Weighted clusters for the spin-1/2 Heisenberg model on the diamond-decorated body-centred cubic lattice, J = (1, 1)

Spins 1/2 sit on the infinite body-centred cubic lattice with every bond replaced by a bonded pair of sites, each joined to both its ends. Its 3D cell has nine sites (A, B1 to B8), and B1(1,0,0) is B1 shifted by (1,0,0) cells. Each cell's 20 bonds form two symmetry classes:
class 1, J₁ = 1: A–B1, A–B1(1,0,0), A–B2, A–B2(−1,−1,−1), A–B3, A–B3(0,0,1), A–B4, A–B4(0,1,0), A–B5, A–B5(0,0,1), A–B6, A–B6(0,1,0), A–B7, A–B7(1,0,0), A–B8, A–B8(−1,−1,−1) (making a connected net)
class 2, J₂ = 1: B1–B7, B2–B8, B3–B5, B4–B6 (making dimers)
H = Σ J Sᵢ·Sⱼ counts each bond once, with ħ = 1. Bound the ground-state energy per site, e.

Bounds are rounded outwards (lower ones down, upper ones up), and a tiny safety margin can shift even round values. Gaps and percentages come from the printed numbers.

Let c₁, c₂ be the means of ⟨S·S⟩ over each class. Then e = (16/9)c₁ + (4/9)c₂. Adding angular momenta shows 16c₁ ≥ −9/2 on a 16-arm star and 2c₁ + c₂ ≥ −3/4 on a triangle (A, B1, B7). Multiplying by 1/18 and 4/9 and summing gives e ≥ −0.5834.

Any state bounds e from above. These repeat a unit along the given cell vectors, perhaps with commuting or disjoint gates on top, so that interval arithmetic can evaluate them on the infinite lattice.
optimized unit | repeated by | e ≤
nine unentangled spins | (1,0,0) (0,1,0) (0,0,1) | −0.3333
nine spins with 20 commuting gates exp(−iθSᶻSᶻ), one a bond, in local axes | (1,0,0) (0,1,0) (0,0,1) | −0.3854
one 16-site and one 2-site cluster | (1,1,0) (1,0,1) (0,1,1) | −0.3888
one 16-site and one 2-site cluster joined by two 4-site gates | (1,1,0) (1,0,1) (0,1,1) | −0.3888

For Anderson's cluster bound, spread one cell's total couplings, 16 for c₁ and 4 for c₂, over the matching terms in a cluster, to make an operator W. Averaged over its symmetry copies, ⟨W⟩ = 9e in the ground state, so e ≥ λ/9 for its lowest eigenvalue λ. The weights can be tuned, and other terms added with weights that cancel over equivalent places, since neither changes that average. These are six of 44 clusters tried with tuned weights, each the best trade-off of bound and simplicity in its size range, except V, picked as a weaker contrast:
I, a triangle with two of its 15 neighbours: A, B1, B7, B1(1,0,0), B7(1,0,0)
II, A with seven of its 16 neighbours: A, B1, B2, B5, B6, B3, B4, B8
III, a triangle with eight of its 15 neighbours: A, B1, B7, B1(1,0,0), B7(1,0,0), B3(0,0,1), B4(0,1,0), B5(0,0,1), B6(0,1,0), B2(−1,−1,−1), B8(−1,−1,−1)
IV, a triangle with nine of its 15 neighbours: A, B1, B7, A(−1,0,0), B1(1,0,0), B7(1,0,0), B3(0,0,1), B4(0,1,0), B5(0,0,1), B6(0,1,0), B2(−1,−1,−1), B8(−1,−1,−1)
V, A with twelve of its 16 neighbours: A, B1, B7, B1(1,0,0), B2, B5, B6, B3, B4, B8, B3(0,0,1), B4(0,1,0), B8(−1,−1,−1)
VI, a triangle with nine of its 15 neighbours and four further sites: A, B1, B7, A(−1,0,0), B1(1,0,0), B7(1,0,0), A(1,0,0), B3(0,0,1), B4(0,1,0), B5(0,0,1), B6(0,1,0), B2(−1,−1,−1), B8(−1,−1,−1), A(0,1,0), A(0,0,1), A(−1,−1,−1)

The table has certified lower bounds on e, with the number of free weights in brackets. The gap is from a row's best bound to the best trial state's energy, relative to that energy's magnitude, 0.3888.
cluster | sites | bonds by class | equal weights | tuned weights | added pair terms | added four-site terms | gap | seconds
I | 5 | 4+2 | −0.5556 | none free | none free | none free | 43% | <0.1
II | 8 | 7+3 | −0.5239 | −0.4784 (2) | −0.4721 (5) | −0.4636 (31) | 19% | 0.3
III | 11 | 10+5 | −0.4223 | −0.4223 (4) | −0.4223 (6) | −0.4223 (41) | 8.6% | 0.4
IV | 12 | 12+5 | −0.5408 | −0.4223 (5) | −0.4223 (7) | −0.4223 (42) | 8.6% | 1
V | 13 | 12+4 | −0.5556 | −0.4430 (2) | −0.4413 (4) | −0.4356 (32) | 12% | 4
VI | 16 | 20+5 | −0.5557 | −0.4223 (7) | −0.4223 (16) | not run | 8.6% | 27
The 12 sites of IV beat the 13 of V by 0.0133.

Number the sites of III from 1 to 11. Equal weights put 1.6 for c₁ on 1–2, 1–3, 1–4, 1–5, 1–6, 1–7, 1–8, 1–9, 1–10, 1–11; 0.8 for c₂ on 2–3, 4–5, 6–8, 7–9, 10–11. For total Sᶻ = 5/2, 7/2, 9/2, 11/2, W's lowest levels are −3.8000, −3.8000, −3.8000, 5.0000, and no other sector goes below the least of them. Interval Cholesky factorization proves W ≥ −3.8001, so e ≥ −0.4223.

So −0.4223 ≤ e ≤ −0.3888, which is 0.0555 to 0.0890 below the unentangled state's −0.3333. Diagonalizing 18 sites with periods (1,1,0) (1,0,1) (0,1,1) gives an uncertified −0.3889.
uncertified mean | optimum of cluster III | best trial state | difference × coefficient in e
c₁ | −0.1791 | −0.0625 | 0.2073
c₂ | −0.2335 | −0.6250 | −0.1740
The last column adds up to 0.0333, which differs from cluster III's gap of 0.0335 owing to rounding.

Retuning cluster III, without added terms, at other values of J₂ gives these bounds, beside its uncertified means:
J₂ | e ≥ | c₁ | c₂
0.25 | −0.5056 | −0.30 | 0.25
0.5 | −0.4778 | −0.30 | 0.25
0.75 | −0.4501 | −0.30 | 0.25
1.25 | −0.4834 | −0.10 | −0.55
1.5 | −0.5445 | −0.10 | −0.55
2 | −0.6667 | −0.08 | −0.58
Used as a trial state at another J₂, the original ground state has energy e + ((4/9)c₂)(J₂ − 1), which can't be below that row's bound. Since e ≤ −0.3888, J₂ = 2 gives c₂ ≥ (−0.6667 + 0.3888)/(4/9) ≥ −0.626.